Is there a gap in a qubit chain with the moves 001 ↔ 100 and 101 ↔ 110?

Each site of an infinite chain has the states |0⟩, |1⟩, and H = Σhᵢ, where hᵢ acts on 3 consecutive sites as P₁ + P₂ + P₃, with orthogonal projectors on
P₁: |001⟩ − 2|100⟩
P₂: |101⟩ − 3|110⟩
P₃: |011⟩
Bound Δ, the infimum of the positive spectrum over all finite defects and domain walls between zero-energy states.

All bounds are rounded outwards (lower ones down, upper ones up). The percentage width comes from the printed bounds, as does the percentage after “at least”, which is rounded down.

The moves conserve the count N(1). Up to period 3, the repeating patterns on which no term acts are 0 and 1.

Upper bounds. H maps a finite defect in such patterns only to other shapes and positions of it, and any positive level among these is at least Δ (z is the Bloch phase per step, tried at ±1). A search of hundreds of defects for low levels gave these examples:
- …111 0 111… only hops, in steps of 1. On it 10H = 20 − 3z − 3z⁻¹. At z = 1 this is 7/5.
- …000 1 000… only hops, in steps of 2. On it 5H = 5 − 2z − 2z⁻¹. At z = 1 this is 1/5.

On 4 sites, h₁+h₂ splits the strings on which it acts into connected classes:
0001 0100 (and 1 more with this spectrum): [[1,−2], [−2,4]]/5, eigenvalues 0, 1
0011 1001 1010 1100: [[12,−4,0,0], [−4,10,0,−4], [0,0,1,−3], [0,−4,−3,17]]/10, characteristic polynomial 125x⁴ − 500x³ + 615x² − 230x + 8, eigenvalues 0.0387, 0.605, 1.39, 1.96
0101 0110: [[1,−3], [−3,19]]/10, characteristic polynomial 10x² − 20x + 1, eigenvalues (10 − 3√10)/10, (10 + 3√10)/10
0111: 1
1011 1101 1110: [[11,−3,0], [−3,10,−3], [0,−3,9]]/10, characteristic polynomial (x − 1)(100x² − 200x + 81), eigenvalues (10 − √19)/10, 1, (10 + √19)/10

On 5 sites, h₁+h₂+h₃ has these classes:
00001 00100 10000: [[1,−2,0], [−2,5,−2], [0,−2,4]]/5, eigenvalues 0, 3/5, 7/5
00010 01000: [[1,−2], [−2,4]]/5, eigenvalues 0, 1
00011 01001 01010 01100: [[12,−4,0,0], [−4,10,0,−4], [0,0,1,−3], [0,−4,−3,27]]/10, characteristic polynomial 250x⁴ − 1250x³ + 1805x² − 775x + 42, eigenvalues 0.0631, 0.642, 1.47, 2.83
00101 00110 10001 10010 10100 11000: [[3,−3,−4,0,0,0], [−3,21,0,−4,0,0], [−4,0,10,0,−4,0], [0,−4,0,10,0,−4], [0,0,−4,0,9,−3], [0,0,0,−4,−3,17]]/10, characteristic polynomial (5x − 3)(5x − 7)(250x⁴ − 1250x³ + 1935x² − 895x + 32), eigenvalues 0.0390, 3/5, 0.747, 7/5, …
00111 10011 10101 10110 11001 11010 11100: [[12,−4,0,0,0,0,0], [−4,20,0,0,−4,0,0], [0,0,2,−3,−3,0,0], [0,0,−3,20,0,−3,0], [0,−4,−3,0,19,0,−4], [0,0,0,−3,0,10,−3], [0,0,0,0,−4,−3,17]]/10, eigenvalues 0.0925, 0.817, 1.00, 1.43, …
01011 01101 01110: [[11,−3,0], [−3,20,−3], [0,−3,19]]/10, eigenvalues 1, 17/10, 23/10
01111: 1
10111 11011 11101 11110: [[11,−3,0,0], [−3,20,−3,0], [0,−3,10,−3], [0,0,−3,9]]/10, characteristic polynomial (x − 1)(50x³ − 200x² + 236x − 81), eigenvalues 0.612, 1, 1.22, 2.17

A short certificate, checked exactly, is M = 0.25{h₁,h₂} + 0.4{h₂,h₃} + 0.3{h₃,h₄} + 0.05{h₄,h₅} + 0.3{h₁,h₃} + 0.5{h₂,h₄} + 0.2{h₃,h₅} + 0.6{h₁,h₄} + 0.4{h₂,h₅} + {h₁,h₅} + ΣᵢΣ_P aᵢ(P) Pᵢ ≥ 0, where h = ΣP:
projector | a₁, a₂, a₃, a₄, a₅ | 1 − Σa
P₁ | 0.13, 0.21, 0.25, 0.2, 0.06 | 0.15
P₂ | −0.05, 0.2, 0.35, 0.3, 0.05 | 0.15
P₃ | 0.01, 0.15, 0.4, 0.2, 0.09 | 0.15
The anticommutators have total weight 1 at each distance up to 4, as in H², and farther terms commute and have products ≥ 0. So the translates of M add up to at most H² − 0.15H, and Δ ≥ 0.15.

Lower bounds. Let εₘ be the least nonzero level of m consecutive terms with open ends. Terms more than 2 apart commute, so their products are ≥ 0, and ‖h‖ ≤ 1. Squaring the block and adding its translates, as Knabe did, then gives Δ ≥ (mεₘ − 2²)/(m − 2), which no length below makes positive. More flexibly, a semidefinite program makes Σᵢⱼhᵢhⱼ/(m − |i − j|) − γΣhᵢ/m + Y⊗1 − 1⊗Y ≥ 0 on the block, where Y acts on the excited states of m − 1 terms, within each class of strings that they connect. Over all translates Y cancels and only distant products are missing, so H² ≥ γH and Δ ≥ γ.
m | largest matrix | εₘ ≥ | in the class of | unknowns in Y | γ | seconds
3 | 7 | 0.0389 | 00101 | 22 | 0.0934 | 0.08
4 | 13 | 0.0411 | 000101 | 80 | 0.199999 | 0.1
5 | 24 | 0.0384 | 0000101 | – | not run | 0.01
6 | 46 | 0.0385 | 00000101 | – | not run | 0.02
7 | 86 | 0.0378 | 000000101 | – | not run | 0.03
8 | 166 | 0.0378 | 0000000101 | – | not run | 0.1
9 | 314 | 0.0376 | 00000000101 | – | not run | 0.3

What mattered at m = 4. Each version of that inequality is limited by a worst block state (uncertified), whose products at distance 0, 1, … add up to about the best γ, in units of its energy. With Y = 0 it has 2, 7, 41, 50% of its energy on successive terms, whereas Y forces equal shares.
version | % of its energy in the leading parts of h | products by distance | γ
Y = 0 | P₂: 55, P₃: 42, P₁: 3 | 1.000, −1.135, −0.174, ≈0 | none
no products beyond distance 2 | P₂: 63, P₃: 20, P₁: 17 | 1.000, −1.066, 0.187 | 0.121
full | P₁: 100 | 1.000, ≈0, −0.800, ≈0 | 0.199999

So 0.199999 ≤ Δ ≤ 1/5, a width of under 0.001% of the upper bound. The level ε₉ ≤ 0.0377, with ≈0, ≈0, <1, <1, 1, 3, 5, 45, 45% (100% in all before rounding) of its energy on successive terms, lies at least 81% below Δ: the ends put it inside the bulk gap.